Bounding an observable with 2-RDM conditions: 8 electrons in 7 orbitals of the triplet [CH2]O[Si](C)C

The triplet C₃H₈OSi (SMILES [CH2]O[Si](C)C, with its heavy atoms numbered from the left). Bond lengths in Å: Si–C4 1.90; Si–C5 1.91. We keep 8 electrons in 7 atom-centred combinations of ROHF/6-31G orbitals of the triplet, and freeze the other 40. They are 1 = sp(Si→C5), 2 = sp(C5→Si), 3 = sp(Si→C4), 4 = sp(C4→Si), 5 = p(O), 6 = sp(Si), 7 = p(C1).

H = Σ h_pq E_pq + ½ Σ (pq|rs)(E_pq E_rs − δ_qr E_ps), where E_pq = a_p†a_q + b_p†b_q, and a and b annihilate up and down electrons. Our bounds are for this finite model, defined by these rounded integrals, with h_pq = h_qp, (pq|rs) = (qp|rs) = (rs|pq) and all others zero. Repulsion integrals under 3 were replaced by their mean field. All energies are in millihartree.
h11 = −2371, h22 = −2207, h33 = −2355, h44 = −2201, h55 = −2723, h66 = −2161, h77 = −1844, h12 = −334, h13 = −125, h14 = −25, h15 = 65, h16 = −37, h17 = 4, h23 = −22, h24 = −6, h25 = −4, h26 = 15, h34 = −343, h35 = −34, h36 = −37, h37 = 6, h45 = 2, h46 = 12, h47 = −5, h56 = −61, h57 = 116, h67 = −6
(11|11) = 495, (11|22) = 390, (11|33) = 381, (11|44) = 264, (11|55) = 276, (11|66) = 355, (11|77) = 179, (22|22) = 733, (22|33) = 264, (22|44) = 198, (22|55) = 203, (22|66) = 250, (22|77) = 149, (33|33) = 498, (33|44) = 393, (33|55) = 279, (33|66) = 356, (33|77) = 170, (44|44) = 738, (44|55) = 210, (44|66) = 249, (44|77) = 136, (55|55) = 781, (55|66) = 260, (55|77) = 330, (66|66) = 410, (66|77) = 177, (77|77) = 576
(12|12) = 14, (13|13) = 38, (15|15) = 3, (16|16) = 38, (34|34) = 14, (36|36) = 38, (57|57) = 3
(11|12) = 31, (11|13) = 21, (11|14) = 7, (11|15) = 6, (11|16) = 8, (11|23) = −4, (11|26) = −4, (11|34) = 5, (11|36) = −22, (11|46) = 6, (11|56) = 4, (22|12) = 7, (22|13) = 19, (22|14) = 4, (22|15) = 8, (22|23) = −20, (22|25) = −4, (22|26) = −11, (22|27) = −3, (22|36) = −25, (22|46) = 5, (33|12) = 5, (33|13) = 22, (33|14) = −4, (33|16) = −23, (33|23) = 6, (33|26) = 7, (33|34) = 31, (33|36) = 12, (33|46) = −6, (44|13) = 20, (44|14) = −21, (44|16) = −26, (44|23) = 4, (44|26) = 6, (44|34) = 6, (44|46) = −16, (55|12) = −5, (55|13) = −7, (55|15) = 10, (55|16) = −8, (55|25) = −14, (55|34) = −5, (55|36) = −9, (55|37) = −3, (55|45) = 3, (55|46) = 3, (55|56) = 5, (55|67) = 7, (66|12) = 5, (66|13) = −9, (66|14) = 6, (66|16) = 23, (66|23) = 6, (66|26) = 5, (66|34) = 5, (66|36) = 24, (66|46) = 5, (77|13) = −9, (77|14) = 3, (77|27) = 3, (77|36) = −5, (77|46) = 3
(12|13) = 4, (12|36) = −4, (13|14) = −3, (13|16) = −15, (13|23) = −3, (13|26) = −3, (13|34) = 4, (13|36) = −15, (13|46) = −3, (14|16) = 5, (16|34) = −5, (16|46) = 5, (23|36) = 5, (26|36) = 4

We want two-sided bounds on A = n1, the number of electrons in sp(Si→C5), in the lowest triplet. Which conditions matter for it? The variational 2-RDM (two-electron reduced density matrix) lower bound, or bootstrap, is a semidefinite program. Its unknowns are the one- and two-body moments (expectation values), and it minimizes ⟨H⟩ under conditions that the true state meets. The moments that it finds, the minimizer, need not be those of any state. They can be taken real, and averaged over spin rotations. For an open shell, averaging over rotations makes the program smaller but the bound weaker. We start with the sum rules ⟨N⟩ = 8, ⟨E_pq N⟩ = 8⟨E_pq⟩ and ⟨S²⟩ = 2, and with ⟨O†O⟩ ≥ 0 for every O that removes two electrons (the P condition), adds two (Q) or moves one (G). To bound A, we minimize ⟨A⟩ or ⟨−A⟩ instead, with the ceiling ⟨H⟩ ≤ −12035.88, which is just above the energy of the trial state. At each step we try further conditions, going on to larger ones, up to a limit, if none gains much. We shortlist them by their results, and from that list keep the cheapest that narrows the range at least three quarters as much as the best. Tables also give the gain in the energy bound.

For orbital 1, say, α1 = a1†a1, β1 = b1†b1, α1′ = 1 − α1, n1 = E11, m1 = 2 − n1, q1 = n1 − 1, S1 is its spin, and z1 and s1 project on zero and single occupation. A configuration lists the number of electrons in each orbital. We compare with a trial state, here the lowest triplet eigenvector, at −12035.882. Its main configurations, with their weights rounded down, are 1111211 23.9%, 1102211 14.3%, 0211211 14.3%, 0202211 8.1%, 1120211 4.8%, 2011211 4.8%. Numbers are computed in floating point unless they are called proved. Proved bounds are rounded outwards. Unproved energies and gains can be off by 1 in their last digit, as we round them so that they add up. Working uses the printed numbers, an expectation value given without working uses the unrounded moments, and a 0 may be a small number rounded.

The trial state has ⟨A⟩ = 0.8326. Adding λA to H, made Hermitian, would change its energy by λ⟨A⟩ − ½χλ² to second order, with χ = 1.12 per hartree. So actual states with a small extra energy g can shift ⟨A⟩ by about √(2χg). P, Q and G bound the energy by −12041.200, which is g = 5.320 below the ceiling, and that suggests a range of ±0.1092. Diagonalizing H + λA for all λ shows that actual triplet states within that g shift it by −0.1079 and +0.1103 at most.

Step 1. The range is 0.7287 to 0.9466, a width of 0.2179. We always look at the end that is further from the trial state's value. Here that is the upper end, the minimizer of ⟨−A⟩. We show a few of the moments, rounded, in units of 10⁻⁴. We mostly pick ones that differ a lot from the trial state's, or that A or a test below depends on.
moment | meaning | trial state | minimizer
n1 | electrons in sp(Si→C5) | 8326 | 9466
q1 | excess electrons in sp(Si→C5) | −1674 | −534
q2 | excess electrons in sp(C5→Si) | 2321 | 1407
z5 | p(O) empty | 13 | 5
m5q7 | holes in p(O) times excess electrons in p(C1) | 929 | 972
S2·S7 | spin correlation of sp(C5→Si) and p(C1) | 110 | 192
E61 | an electron from sp(Si→C5) to sp(Si) | 1810 | 2009
Against the trial state, the minimizer changes the terms of H that move no electrons by +7.27. Among the others, it saves most on moving an electron from sp(Si→C5) to sp(Si) (−4.20), then an electron from p(O) to sp(Si→C5) (−2.19), then an electron from p(O) to p(C1) (−1.79).

In the first two steps we search separately for broken equations ⟨[H, E_pq]⟩ = 0, and may reserve a numbered test for one of them, even if other kinds of test promise more. To find the other numbered tests, we scan thousands of simple inequalities at the minimizer, and pick a few that it breaks, favouring short ones with a large estimated gain.

(1) An eigenstate's energy doesn't change to first order when sp(Si→C5) is rotated into sp(C5→Si), so ⟨[H, E21]⟩ = 0. We write out the commutator's largest terms, with the moments as plain numbers, and add the others last.
⟨[H, E21]⟩ = ⟨−374 E21 + 315 E21n2 + 313.5 q2 + 77 E21m1 − 117 E21q3 + 48 S1·S2 − 31 s1 + …⟩ = −374(0.9183) + 315(0.5416) + 313.5(0.1407) + 77(0.497) − 117(−0.1837) + 48(−0.3893) − 31(0.5662) + 17.44 ≈ −87.77, which is impossible.

(2) X = m5 − q7, or 3 less the electrons in p(O) and p(C1), takes integer values, so X² ≥ X.
⟨X⟩ = ⟨m5 − q7⟩ = 1621 − 933 = 688
⟨X²⟩ = ⟨1 + m5 + 2 z5 − s7 − 2 m5q7⟩ = 10000 + 1621 + 2(5) − 9022 − 2(972) = 665
⟨½X(X − 1)⟩ = ½(665) − ½(688) = −11.5, which is impossible. The trial state gives 10.1.

(3) While p(C1) holds one electron, the other orbitals have spin ½ or 3/2, to make 1 in all. Then S7·S = ½(S² + S7² − (S − S7)²) is 1 or −½. So S7·S ≤ s7.
⟨S7·S⟩ = ⟨¾ s7 + S1·S7 + S2·S7 + S3·S7 + S4·S7 + S5·S7 + S6·S7⟩ = ¾(9022) + 68 + 192 + 67 + 47 + (−45) + 1994 = 9089.5
⟨s7 − S7·S⟩ = 9022 − 9089.5 = −67.5, which is impossible. The trial state gives 2.5.

Erdahl's T2 condition is ⟨O†O + OO†⟩ ≥ 0 for any sum O of products of a creator followed by two annihilators. The three-body terms cancel. T2′ extends T2 by letting each of its two squares add its own single annihilators, on any of the same orbitals, to O. Braces limit O to some orbitals. Three sets in braces give the orbitals for each of O's three factors. Doublet or quartet limits O to that spin. The Brillouin conditions are ⟨[H, E_pq]⟩ = 0, which holds in any eigenstate.
A condition's cost is its number of Lagrange multipliers: one for an equation or inequality, and r(r + 1)/2 for each spin block with r rows, which makes 3724 for P, Q and G.
To search for good orbitals for a type of condition, we estimate the gains of many choices for the end that we look at, solve with up to three of the most promising, and list the best for that end. Other candidates may just take the orbitals of a numbered test. In all we solve with 16 conditions, and list 10.
condition | cost | energy gain | least ⟨A⟩ | greatest ⟨A⟩ | width
(1) alone | 1 | 0.000 | 0.8067 | 0.8803 | 0.0736
(2) alone | 1 | 0.040 | 0.7290 | 0.9461 | 0.2171
(3) alone | 1 | 0.086 | 0.7294 | 0.9456 | 0.2162
(3) for every choice of orbitals | 7 | 0.086 | 0.7294 | 0.9456 | 0.2162
(2) for every choice of orbitals | 21 | 0.040 | 0.7290 | 0.9461 | 0.2171
Brillouin conditions | 21 | 0.000 | 0.8197 | 0.8583 | 0.0386
T2 on {1,2} | 39 | 0.000 | 0.7287 | 0.9466 | 0.2179
quartet T2 on {2,3,4,6}†{2,4}{3,4} | 78 | 0.017 | 0.7288 | 0.9464 | 0.2176
T2′ on {1,2} | 81 | 0.000 | 0.7287 | 0.9466 | 0.2179
T2 on {5,6,7}†{3,4}{3,4,6} | 345 | 0.034 | 0.7290 | 0.9462 | 0.2172
The Brillouin conditions close 0% of the energy gap, but 82% of the range. We keep (1) alone.

Step 2. We look at the upper end, the minimizer of ⟨−A⟩.
moment | meaning | trial state | minimizer
n1 | electrons in sp(Si→C5) | 8326 | 8803
m5q7 | holes in p(O) times excess electrons in p(C1) | 929 | 985
S2·S7 | spin correlation of sp(C5→Si) and p(C1) | 110 | 286
E61 | an electron from sp(Si→C5) to sp(Si) | 1810 | 2425
E62 | an electron from sp(C5→Si) to sp(Si) | −571 | −935

(4) An eigenstate's energy doesn't change to first order when sp(Si→C5) is rotated into sp(Si), so ⟨[H, E61]⟩ = 0.
⟨[H, E61]⟩ = ⟨301 E62 + 29 E21 + 23 s6 − 65 E61 − 89 E65 − 56 E15 − 140 E61q2 + …⟩ = 301(−0.0935) + 29(0.8796) + 23(0.868) − 65(0.2425) − 89(0.1719) − 56(−0.241) − 140(0.0841) + (−13.84) ≈ −25.85, which is impossible.

T1 is like T2, but for products of three annihilators.
(5) This tests the amplitude for moving an electron from p(O) to p(C1) with the T1 operators u = a5a7b7, v = a5b5a7 and w = b2a5a7, writing (u,v) for ⟨u†v + vu†⟩.
(u,u) = ⟨α5α7β7 + α5′α7′β7′⟩ = ⟨α5′ − α5′α7 − α5′β7 + α7β7⟩ = 877 − 716 − 653 + 961 = 469
(v,v) = ⟨α5β5α7 + α5′β5′α7′⟩ = ⟨α7 + α5′β5′ − α5′α7 − β5′α7⟩ = 5464 + 8 − 716 − 653 = 4103
(w,w) = ⟨β2α5α7 + β2′α5′α7′⟩ = ⟨α5′ − β2α5′ + β2α7 − α5′α7⟩ = 877 − 525 + 3295 − 716 = 2931
(u,v) = ⟨b7†b5α5′ − b7†b5α7⟩ = −32 − (−1436) = 1404
(u,w) = ⟨−b7†b2α5′ + b7†b2α7⟩ = −40 + (−173) = −213
(v,w) = ⟨b2†b5α5′ − b2†b5α7⟩ = 31 − 319 = −288
For O = 18u − 6v + w, (O,O) = 324(469) + 36(4103) + 2931 − 216(1404) + 36(−213) − 12(−288) = −4881, which is impossible. The trial state gives 2617.

We can ask that a few orbitals have a positive reduced density matrix, with only the electron numbers and spins that the other orbitals can complete. Its higher moments are new unknowns, shared with any other condition on those orbitals. A triangle inequality says that the probabilities of an occupation pattern on three spin orbitals and of its opposite have a nonnegative sum.
We solve with 14 conditions, and list 8.
condition | cost | energy gain | least ⟨A⟩ | greatest ⟨A⟩ | width
(4) alone | 1 | 0.000 | 0.8085 | 0.8733 | 0.0648
T1 on {7}{2,5}{5,7} | 16 | 0.086 | 0.8068 | 0.8795 | 0.0727
Brillouin conditions | 21 | 0.000 | 0.8197 | 0.8583 | 0.0386
quartet T1 on {1,2,3,4,6} | 55 | 0.187 | 0.8071 | 0.8793 | 0.0722
density matrix of {1,3,4} | 104 | 0.152 | 0.8069 | 0.8795 | 0.0726
T2′ on {3,4}†{7}{3,4,7} | 146 | 0.000 | 0.8067 | 0.8803 | 0.0736
T1 on {1,3}{1,2,3,6}{2,3,4,6} | 510 | 1.281 | 0.8091 | 0.8731 | 0.0640
all triangle inequalities | 728 | 0.000 | 0.8067 | 0.8803 | 0.0736
We keep the Brillouin conditions.

Step 3. We look at the upper end, the minimizer of ⟨−A⟩.
moment | meaning | trial state | minimizer
n1 | electrons in sp(Si→C5) | 8326 | 8583
S2·S7 | spin correlation of sp(C5→Si) and p(C1) | 110 | 276
S5·S7 | spin correlation of p(O) and p(C1) | 10 | −73
E61 | an electron from sp(Si→C5) to sp(Si) | 1810 | 2034
E63 | an electron from sp(Si→C4) to sp(Si) | 1706 | 1797

We solve with 22 conditions, and list 8.
condition | cost | energy gain | least ⟨A⟩ | greatest ⟨A⟩ | width
T2 on {1,2} | 39 | 0.000 | 0.8197 | 0.8583 | 0.0386
quartet T2 on {3,4,6} | 45 | 0.000 | 0.8197 | 0.8583 | 0.0386
T2 on {2,3,4}†{7}{2,3,4} | 216 | 0.021 | 0.8198 | 0.8583 | 0.0385
T2 on {1,3,4} | 423 | 0.005 | 0.8197 | 0.8583 | 0.0386
T2′ on {1,3,4} | 606 | 0.012 | 0.8197 | 0.8583 | 0.0386
quartet T2 on {1,2,3,4}†{1,3,4,6}{2,3,4,6} | 820 | 1.261 | 0.8209 | 0.8544 | 0.0335
T1 on {1,2,3,4,6} | 875 | 2.093 | 0.8224 | 0.8517 | 0.0293
T2′ on {2,4,6}†{1,3}{1,2,3,4,6} | 1942 | 1.583 | 0.8214 | 0.8530 | 0.0316
We keep T1 on {1,2,3,4,6}.

Step 4. We look at the upper end, the minimizer of ⟨−A⟩.
moment | meaning | trial state | minimizer
n1 | electrons in sp(Si→C5) | 8326 | 8517
S2·S7 | spin correlation of sp(C5→Si) and p(C1) | 110 | 250
S5·S7 | spin correlation of p(O) and p(C1) | 10 | −65
E61 | an electron from sp(Si→C5) to sp(Si) | 1810 | 1969
E63 | an electron from sp(Si→C4) to sp(Si) | 1706 | 1748

We solve with 20 conditions, and list 9.
condition | cost | energy gain | least ⟨A⟩ | greatest ⟨A⟩ | width
T1 on {1,3,5,7} | 220 | 0.069 | 0.8224 | 0.8511 | 0.0287
quartet T2 on {1,2,3,6} | 300 | 0.007 | 0.8224 | 0.8515 | 0.0291
density matrices of {1,2,7}, {1,5,7} and {2,5,7} | 312 | 0.095 | 0.8224 | 0.8508 | 0.0284
density matrix of {1,3,4,6} | 878 | 0.603 | 0.8234 | 0.8488 | 0.0254
T2′ on {1,4,6}†{3,6}{1,3,4} | 981 | 0.149 | 0.8225 | 0.8510 | 0.0285
T2′ on {1,2,4,6,7}†{1,3}{1,4,6} | 2603 | 0.599 | 0.8229 | 0.8497 | 0.0268
T1 on {1,2,3,5,6,7} | 2695 | 0.562 | 0.8235 | 0.8493 | 0.0258
T2 on {1,2,3,4,6}†{1,3,4}{2,3,4} | 2950 | 0.058 | 0.8224 | 0.8515 | 0.0291
all of T1 | 6958 | 2.003 | 0.8262 | 0.8435 | 0.0173
We keep all of T1.

Step 5. We look at the upper end, the minimizer of ⟨−A⟩.
moment | meaning | trial state | minimizer
n1 | electrons in sp(Si→C5) | 8326 | 8435
S1·S6 | spin correlation of sp(Si→C5) and sp(Si) | −25 | −74
S2·S7 | spin correlation of sp(C5→Si) and p(C1) | 110 | 182
E15 | an electron from p(O) to sp(Si→C5) | −1970 | −2025
E61 | an electron from sp(Si→C5) to sp(Si) | 1810 | 1915

The stability condition is ⟨[O†, [H, O]]⟩ ≥ 0 for every combination O of the E_pq, which keeps N and S and so can't lower the energy.
We solve with 13 conditions, and list 9.
condition | cost | energy gain | least ⟨A⟩ | greatest ⟨A⟩ | width
density matrices of {1,2,3}, {1,2,4} and {1,2,5} | 312 | 0.000 | 0.8262 | 0.8435 | 0.0173
stability condition | 1225 | 0.000 | 0.8262 | 0.8435 | 0.0173
density matrices of {1,2,3,6} and {1,3,4,6} | 1756 | 0.191 | 0.8266 | 0.8417 | 0.0151
quartet T2 on {1,2,3,4,5,6}†{1,3,4,6}{2,3,4,6} | 1830 | 0.008 | 0.8262 | 0.8431 | 0.0169
T1 on {1,2,3,4,5,6} | 2695 | 0.000 | 0.8262 | 0.8435 | 0.0173
T2′ on {1,2,3,6} | 2928 | 0.002 | 0.8262 | 0.8433 | 0.0171
quartet T2 on {1,2,3,4,5,6} | 4095 | 0.080 | 0.8263 | 0.8425 | 0.0162
quartet T2 | 10878 | 0.258 | 0.8267 | 0.8416 | 0.0149
T2 on {1,2,4,5,6,7}†{1,2,5,6}{1,2,6,7} | 11421 | 0.024 | 0.8262 | 0.8433 | 0.0171
We keep the density matrices of {1,2,3,6} and {1,3,4,6}.

In one more step we solve with 15 conditions, but the one that we would keep narrows the range by only 3%. We stop without it.

For comparison, we add whole conditions to P, Q and G in place of ours.
condition | cost | energy gap | width | width with the Brillouin conditions too
all of T1 | 6958 | 1.222 | 0.1049 | 0.0173
all of T2′ | 74781 | 0.094 | 0.0294 | 0.0045

For the member of the multiplet with Sz = S, which S₊ annihilates, instead of the average over rotations, P, Q and G alone would cost 10675 and leave an energy gap of 1.691.

For the conditions that we kept, the Lagrange multipliers write A and −A as constants plus terms with nonnegative expectation values (sum-of-squares certificates, too long to print). Rounding them and the trial state, checking in exact arithmetic and rounding the result outwards proves 0.8266 ≤ ⟨A⟩ ≤ 0.8418.